A donor and its image at an impenetrable interface

Let r₁ and r₂ be the distances from z = −0.5 and z = 0.5 on the axis. An electron is kept to z > 0, with ψ = 0 on the boundary and H = −½∇² − 0.25/r₁ − 1/r₂ (its own image is neglected), in effective atomic units. Enclose E, the lowest level with L_z = 0, in the 3D continuum.

Bounds are rounded outwards (lower ones down, upper ones up), as are the least and greatest ratios before they are added. Gaps come from the printed numbers.

Removing the wall and merging the charges gives E ≥ −25/32. Dropping the image and moving the wall up to the nucleus instead gives E ≤ −1/8.

With ξ, η = (r₁ ± r₂) and ψ = f(ξ)g(η), 2r₁r₂(H − ε)ψ/ψ = α(ξ) + β(η), where
  αf = (1 − ξ²)f″ − 2ξf′ − (½εξ² + 1.25ξ)f,
  βg = (η² − 1)g″ + 2ηg′ + (½εη² − 0.75η)g.
For positive f and g that vanish at the wall, min α + min β ≥ 0 proves E ≥ ε, and max α + max β ≤ 0 proves E ≤ ε, since (H − ε)ψ/ψ then has one sign (Barta). Write ε = −p²/0.5. Put t = (ξ − 1)/(ξ + 1) in f and η = 1 − t in g, with derivatives in t from now on. The form f = e^(−pξ)(ξ + 1)^σ u(t), with σ = 0.625/p − 1, keeps α bounded. When a quotient's numerator and denominator are expanded in t^j(1 − t)^(n − j), it is a weighted mean of the ratios of their coefficients.

At p = 0.365:
  21316αu = −(21316t − 42632t² + 21316t³)u″ − (21316 − 43385.36t − 9052t²)u′ − (23428.4959 + 10816t)u,
  u = 13 + 3t,
  α = (−368518.4467 − 80737.4077t − 5292t²)/[21316(13 + 3t)],
  with ratios −368518.4467/277108 ≈ −1.3299, −817774.3011/618164 ≈ −1.3229, −454547.8544/341056 ≈ −1.3328.
  βg = −(2t − t²)g″ − (2 − 2t)g′ − (0.883225 − 1.01645t + 0.133225t²)g, and a finite β needs g″(1) = 0,
  g = (1 − t)(60 − 7t + 3t² − t³ + t⁴) = 60 − 67t + 10t² − 4t³ + 2t⁴ − t⁵,
  β = (81.0065 − 12.830425t + 34.241675t² − 55.13485t³ + 27.70065t⁴ + 1.149675t⁵ − 0.133225t⁶)/(60 − 7t + 3t² − t³ + t⁴),
  with ratios 81.0065/60 ≈ 1.3501, 473.208575/353 ≈ 1.3405, 1185.18705/868 ≈ 1.3654, 1573.6576/1141 ≈ 1.3792, 1154.5394/846 ≈ 1.3647, 450/336 ≈ 1.3393, 76/56 ≈ 1.3571.
Since −1.333 + 1.339 > 0, E ≥ −0.26645.

At p = 0.36:
  81αu = −(81t − 162t² + 81t³)u″ − (81 − 159.39t − 38.25t²)u′ − (92.0574 + 43.890625t)u,
  u = 4 + t,
  α = (−449.2296 − 108.2299t − 5.640625t²)/[81(4 + t)],
  with ratios −449.2296/324 ≈ −1.3865, −1006.6891/729 ≈ −1.3809, −563.100125/405 ≈ −1.3904.
  βg = −(2t − t²)g″ − (2 − 2t)g′ − (0.8796 − 1.0092t + 0.1296t²)g,
  g = (1 − t)(59 − 7t + 3t² − t³ + t⁴) = 59 − 66t + 10t² − 4t³ + 2t⁴ − t⁵,
  β = (80.1036 − 14.3t + 34.6504t² − 55.1856t³ + 27.7224t⁴ + 1.1388t⁵ − 0.1296t⁶)/(59 − 7t + 3t² − t³ + t⁴),
  with ratios 80.1036/59 ≈ 1.3577, 466.3216/347 ≈ 1.3439, 1164.7044/853 ≈ 1.3654, 1542.488/1121 ≈ 1.3760, 1128.622/831 ≈ 1.3581, 438.75/330 ≈ 1.3295, 74/55 ≈ 1.3455.
Since −1.380 + 1.376 < 0, E ≤ −0.25920.

Polynomials fitted to flatten α and β do better, and are checked exactly. Numerical solutions guide the fits and each ε. The ranges are taken at ε ≈ E, and gaps are relative to the free level's binding 1/2 for charge 1.
degree | range of α | range of β | lower | upper | relative gap | seconds
2 | 2.9e-4 | 0.88 | −0.31 | −0.18 | 0.26 | 0.1
3 | 4.1e-5 | 0.18 | −0.275 | −0.248 | 0.054 | 0.1
4 | 6.7e-6 | 0.047 | −0.2659 | −0.2596 | 0.013 | 0.09
6 | 3.1e-7 | 0.0018 | −0.26303 | −0.26278 | 5.0e-4 | 0.1
8 | 2.2e-8 | 6.7e-5 | −0.2629154 | −0.2629064 | 1.8e-5 | 0.2
11 | 6.5e-10 | 4.4e-7 | −0.262910966 | −0.262910907 | 1.2e-7 | 0.1
α and β approach the separation constants −1.355 and 1.355 (uncertified).

Varying the nucleus's z:
nucleus's z | lower | upper
0.35 | −0.23407 | −0.23406
0.45 | −0.25230 | −0.25229
0.5 | −0.26292 | −0.26291
0.7 | −0.31364 | −0.31363